The monomer–dimer gas on a two-dimensional net with coordination 3, 4 and 5

The infinite net has sites A, B, C and D in each cell (r₁,r₂). The bonds are A–C, A–C(0,−1), A–D, A–D(0,−1), B–B(0,1), B–C, B–D(−1,0), D–D(0,1) and their translates, where a bare letter means cell 0. Dimers cover bonds, no two sharing a site, with activity z = 1/4. Bound the pressure p = lim (ln Z)/N per site.

Bounds are rounded outwards (lower ones down, upper ones up). Gaps and percentages come from the printed numbers.

By Heilmann–Lieb the matching polynomial's roots are real, with squares x ≤ 4(5 − 1) = 16. So p is the mean of g(x) = ½ ln(1 + (1/4)x), whose derivatives alternate in sign. By Godsil, ⟨xᵏ⟩ counts closed walks of length 2k on the tree of self-avoiding paths.

From A, the paths of 1, 2, … steps number 4, 12, 38, 110, 304, and the closed walks of 2, 4, … steps 4, 4² + 2×2 + 2×4 = 28, 4³ + 2×4×12 + 2×2² + 2×4² + 38 = 238, then 2232 and 22154.
From B, the paths of 1, 2, … steps number 4, 12, 38, 112, 316, and the closed walks of 2, 4, … steps 4, 4² + 2×3 + 2 + 4 = 28, 4³ + 2×4×12 + 2×3² + 2² + 4² + 38 = 236, then 2192 and 21588.
From C, the paths of 1, 2, … steps number 3, 9, 30, 94, 264, and the closed walks of 2, 4, … steps 3, 3² + 3×3 = 18, 3³ + 2×3×9 + 3×3² + 30 = 138, then 1208 and 11456.
From D, the paths of 1, 2, … steps number 5, 17, 46, 124, 342, and the closed walks of 2, 4, … steps 5, 5² + 3×3 + 2×4 = 42, 5³ + 2×5×17 + 3×3² + 2×4² + 46 = 400, then 4028 and 41868.
With one ring of 3 bonds per cell, the mean first departs from that on the tree of all non-reversing paths at k = 3: 509/2 − 6×1/4 = 253.

For k = 0, 1, …, the moments mₖ = ⟨xᵏ⟩ begin 1, 4, 29, 253, 2415, 48533/2, 251843, 5342779/2. The means of (16 − x)xᵏ begin 12, 35, 211, 1633, 28747/2, 136421.

A Gauss, Radau or Lobatto rule replaces the spectrum by a few weighted nodes with the same moments up to order K, fixing none, one or both ends of x's range as nodes. The others are the roots of a polynomial that is orthogonal under the weight which vanishes at those ends. The rule integrates a Hermite interpolant of g, whose remainder has one sign, so rules with a node at 0 give lower bounds and the others upper bounds.
K = 1: Lobatto gives (3/4) g(0) + (1/4) g(16), so p ≥ 0.201.
   Gauss gives g(4), so p ≤ 0.347.
K = 2: Radau gives (13/29) g(0) + (16/29) g(29/4), so p ≥ 0.285.
   Radau gives (144/157) g(35/12) + (13/157) g(16) ≈ 0.251 + 0.067, so p ≤ 0.318.
K = 3: Lobatto gives 0.3871 g(0) + 0.58223 g(211/35) + (171/5584) g(16) ≈ 0 + 0.2676 + 0.0246, so p ≥ 0.2922.
   Gauss, from the roots of 13x² − 137x + 171, gives 0.666024 g(1.44680) + 0.3339758 g(9.091658) ≈ 0.102812 + 0.197994, so p ≤ 0.3009.
K = 4: Radau, from the roots of 171x² − 2323x + 6026, gives 0.2809 g(0) + 0.49343 g(3.4914) + 0.22562 g(10.093) ≈ 0 + 0.15480 + 0.14207, so p ≥ 0.2968.
   Radau, from the roots of 1307x² − 12211x + 12634, gives 0.6088 g(1.185) + 0.3800 g(8.158) + 0.01115 g(16) ≈ 0.0790 + 0.2112 + 0.0090, so p ≤ 0.2992.
K = 5: Lobatto, from the roots of 25268x² − 317019x + 732239, gives 0.2580 g(0) + 0.476426 g(3.05237) + 0.2618 g(9.494) + 0.003765 g(16) ≈ 0 + 0.13508 + 0.15917 + 0.00303, so p ≥ 0.29728.
   Gauss, from the roots of 3386x³ − 55745x² + 222039x − 128209, gives 0.46529 g(0.69287) + 0.365524 g(5.14144) + 0.169187 g(10.6291) ≈ 0.037165 + 0.151057 + 0.109694, so p ≤ 0.29792.
K = 6: Radau, from the roots of 256418x³ − 4987454x² + 27220004x − 36700931, gives 0.2066 g(0) + 0.39065 g(2.0155) + 0.268155 g(6.48592) + 0.134570 g(10.9491) ≈ 0 + 0.079701 + 0.129216 + 0.088706, so p ≥ 0.29762.
   Radau, from the roots of 6045502x³ − 93675042x² + 341741644x − 172319037, gives 0.43389 g(0.59869) + 0.369248 g(4.64369) + 0.195618 g(10.2526) + 0.001248 g(16) ≈ 0.030259 + 0.142259 + 0.124281 + 0.001004, so p ≤ 0.29781.

Gaps are relative to the last row's midpoint, p ≈ 0.298, and some odd K are skipped.
K | p ≥ | p ≤ | gap/p
6 | 0.29762 | 0.29781 | 0.064%
7 | 0.297653 | 0.297706 | 0.018%
8 | 0.297680 | 0.297696 | 0.0054%
10 | 0.2976854 | 0.2976869 | 0.00050%
12 | 0.29768596 | 0.29768610 | 4.7×10⁻⁵%
These rules and 15 exact moments took 2 s. The Mayer series begins 1/2 − 29/64 + 253/384 − 2415/2048 ≈ −0.4735, with growing terms from the second on. Over a range of z, K = 8 gives:
z | p ≥ | p ≤
1/16 | 0.103880 | 0.103881
1/8 | 0.181518 | 0.181520
1/4 | 0.297680 | 0.297696
1/2 | 0.45608 | 0.45633
1 | 0.6546 | 0.6566
5/2 | 0.966 | 0.979

The covered share of the sites is ρ = ⟨zx/(1 + zx)⟩. Its derivatives in x alternate too, and the rules without the top node are Padé approximants. These are the first few.
ρ ≤ 4z/(1 + 4z) = 0.5000
ρ ≥ 16z/(4 + 29z) ≥ 0.3555
ρ ≤ (52z + 171z²)/(13 + 137z + 171z²) ≤ 0.4089
ρ ≥ (684z + 4333z²)/(171 + 2323z + 6026z²) ≥ 0.3915
ρ ≤ (13544z + 124786z² + 128209z³)/(3386 + 55745z + 222039z² + 128209z³) ≤ 0.3973
K = 12 gives 0.3957737 ≤ ρ ≤ 0.3957755. The Bethe approximation, which ignores rings, gives p ≈ 0.29787, and that lies 0.062% of p above the upper bound.